Moments of a positive wave function for a sextic potential in three dimensions

(a) A particle in three dimensions has H = −∇² + V with V = r⁶ + 2r⁴ + 6r² (ħ²/2m = 1). E₀ is its lowest energy with angular momentum ℓ = 1. Enclose E₀ by the method of Handy and Bessis, with no trial state.
(b) As in (a), with V = r⁶ + 4r⁴ + 6r².

Bounds are rounded outwards (lower ones down, upper ones up). Gaps and percentages come from the rounded numbers as printed.

(a) Writing ψ = rYf(r), with Y a spherical harmonic, makes f a radial function in 5 dimensions, with ∇²f = f″ + 4f′/r and weight r⁴.

The lowest eigenfunction f is positive, so μₙ = (r²ⁿ e^(−r⁴/4 − r²/2), f) are moments of a positive measure; set μ₀ = 1. Moving H onto the test function gives Eμₙ = (H(r²ⁿ e^(−r⁴/4 − r²/2)), f), which fixes each next moment.

Eμ₀ = 5μ₀ + 12μ₁ gives μ₁ = (E − 5)/12. Now μ₁ ≥ 0, that is E ≥ 5.

Eμ₁ = −10μ₀ + 9μ₁ + 16μ₂ gives μ₂ = (E² − 14E + 165)/192. By Cauchy–Schwarz, μ₀μ₂ − μ₁² ≥ 0, that is −E² − 2E + 395 ≥ 0. Its real zeros are near −20.9 and 18.900. It is negative for E ≥ 18.9, so E₀ < 18.9.

Eμ₂ = −28μ₁ + 13μ₂ + 20μ₃ gives μ₃ = (E³ − 27E² + 795E − 4385)/3840. By Cauchy–Schwarz, μ₁μ₃ − μ₂² ≥ 0, that is −E⁴ + 12E³ + 1090E² − 10340E − 48425 ≥ 0. Its real zeros are near −31.5, −3.47, 13.054 and 33.9. It is negative on [5, 13], so E₀ > 13.

So 13.0 ≤ E₀ ≤ 18.9, a gap of 39% of the height above the bottom of the well. Numerically (uncertified) E₀ ≈ 15.28. On the same scale the lower bounds 5.0 and 13.0 miss it by 67% and 15%, and the upper by 24%.

(b) The lowest eigenfunction f is positive, so μₙ = (r²ⁿ e^(−r⁴/4 − r²), f) are moments of a positive measure; set μ₀ = 1. Moving H onto the test function gives Eμₙ = (H(r²ⁿ e^(−r⁴/4 − r²)), f), which fixes each next moment.

Eμ₀ = 10μ₀ + 9μ₁ gives μ₁ = (E − 10)/9. Now μ₁ ≥ 0, that is E ≥ 10.

Eμ₁ = −10μ₀ + 18μ₁ + 13μ₂ gives μ₂ = (E² − 28E + 270)/117. By Cauchy–Schwarz, μ₀μ₂ − μ₁² ≥ 0, that is −2E² + 4E + 565 ≥ 0. Its real zeros are near −15.8 and 17.837. It is negative for E ≥ 17.9, so E₀ < 17.9.

Eμ₂ = −28μ₁ + 26μ₂ + 17μ₃ gives μ₃ = (E³ − 54E² + 1362E − 10660)/1989. By Cauchy–Schwarz, μ₁μ₃ − μ₂² ≥ 0, that is −2E⁴ + 60E³ + 1109E² − 29300E + 73250 ≥ 0. Its real zeros are near −23.4, 2.85, 15.8428 and 34.7. It is negative on [10, 15.84], so E₀ > 15.84.

So 15.84 ≤ E₀ ≤ 17.90, a gap of 13% of the height above the bottom of the well. Numerically (uncertified) E₀ ≈ 16.465. On the same scale the lower bounds 10.00 and 15.84 miss it by 39% and 3.8%, and the upper by 8.7%.